Frustrating spins 7/2 on an edge-capped tetrahedron

All 5 sites have spin s = 7/2. H = Σ J Sᵢ·Sⱼ over 8 bonds:
J = 4 on 1–4, 2–4, 3–4
J = 1 on 1–5, 2–5
J = x on 1–2, 1–3, 2–3
As x rises from 0, bound the first point x* at which the ground state's total spin changes.

Bounds are rounded outwards (lower ones down, upper ones up), and the intercepts and slopes of the states' lines are rounded up. Percentages come from the printed bounds.

Write H = A + xB. For x ≤ 0, Lieb–Mattis applies to the sublattices {1,2,3} and {4,5}, of spins 3×7/2 = 21/2 and 2×7/2 = 7, so S = 7/2. Let E be the lowest energy with S = 7/2, and F that of the other 17 sectors. Certified diagonalization (0.1 s) gives, at x = 0:
S | multiplets | energy ≥ | slope ⟨B⟩ ≤
1/2 | 80 | −143.805 | 8.085
3/2 | 154 | −158.470 | 16.524
5/2 | 216 | −173.247 | 26.036
7/2 | 260 | −188.098 | 36.613
9/2 | 280 | −184.165 | 36.485
11/2 | 280 | −179.265 | 36.377
13/2 | 264 | −173.344 | 36.309
The 11 sectors left out have energy ≥ −166.340.

Split B into solvable pieces, with S(…) summing spins:
  0.5 S(1,2,3)² ≥ 0.5×(1/2)×(3/2) = 0.375
Subtract the squares' s(s+1) terms, 1.5×15.75 = 23.625. So B ≥ 0.375 − 23.625 = −23.25. By Weyl, F ≥ −184.165 − 23.25x while E's state at x = 0 gives E ≤ −188.097 + 36.613x, so x* ≥ 3.932/59.863 ≥ 0.0656.

E and F are concave, so they lie above their chords and below their states' lines ⟨A⟩ + x⟨B⟩. The spin holds while one of E's lines is under F's chords, and has changed once one of F's lines is under E's chords. A coarse scan first finds the spin changed at x = 1.5, so start there.
x = 1.5: E ≥ −134.575 with line −178.193 + 29.08x, and F ≥ −135.444 (S = 5/2) with line −167.316 + 21.249x.
  −188.097 + 36.613x minus F's chord is −3.932 at 0 and 2.2665 at 1.5, so x* ≥ 1.5×3.932/6.1985 ≥ 0.95.
  −167.316 + 21.249x minus E's chord is 20.782 at 0 and −0.8675 at 1.5, so x* ≤ 1.5×20.782/21.6495 ≤ 1.44.
x = 1.2: E ≥ −144.533 with line −186.83 + 35.249x, and F ≥ −142.447 (S = 5/2) with line −171.988 + 24.618x.
  [0, 1.2] is safe: at worst, at 1.2, −144.531 < −142.447.
  −186.83 + 35.249x minus F's chord is −2.0842 at 1.2 and 1.4875 at 1.5, so x* ≥ 1.2 + 0.3×2.0842/3.5717 ≥ 1.375.
  −167.316 + 21.249x minus E's chord is 2.7158 at 1.2 and −0.8675 at 1.5, so x* ≤ 1.2 + 0.3×2.7158/3.5833 ≤ 1.428.
x = 1.4: E ≥ −137.682 with line −183.419 + 32.67x, and F ≥ −137.662 (S = 5/2) with line −169.816 + 22.969x.
  [1.2, 1.4] is safe: at worst, at 1.4, −137.681 < −137.662.
  −183.419 + 32.67x minus F's chord is −0.019 at 1.4 and 1.03 at 1.5, so x* ≥ 1.4 + 0.1×0.019/1.049 ≥ 1.4018.
  −169.816 + 22.969x minus E's chord is 0.0226 at 1.4 and −0.7875 at 1.5, so x* ≤ 1.4 + 0.1×0.0226/0.8101 ≤ 1.4028.

So 1.4018 ≤ x* ≤ 1.4028. The width is 0.071% of the lower end, and Weyl's bound reached 4.7% of that end. To first order in x, S = 5/2 would cross at (−173.247 + 188.098)/(36.613 − 26.036) ≈ 1.40. Classical spins start to cant near 1.33. Further diagonalization finds a ground state with S = 5/2 at x = 1.41 and 1.5; S = 3/2 at x = 2; S = 5/2 at x = 3; S = 7/2 at x = 5; S = 11/2 at x = 10.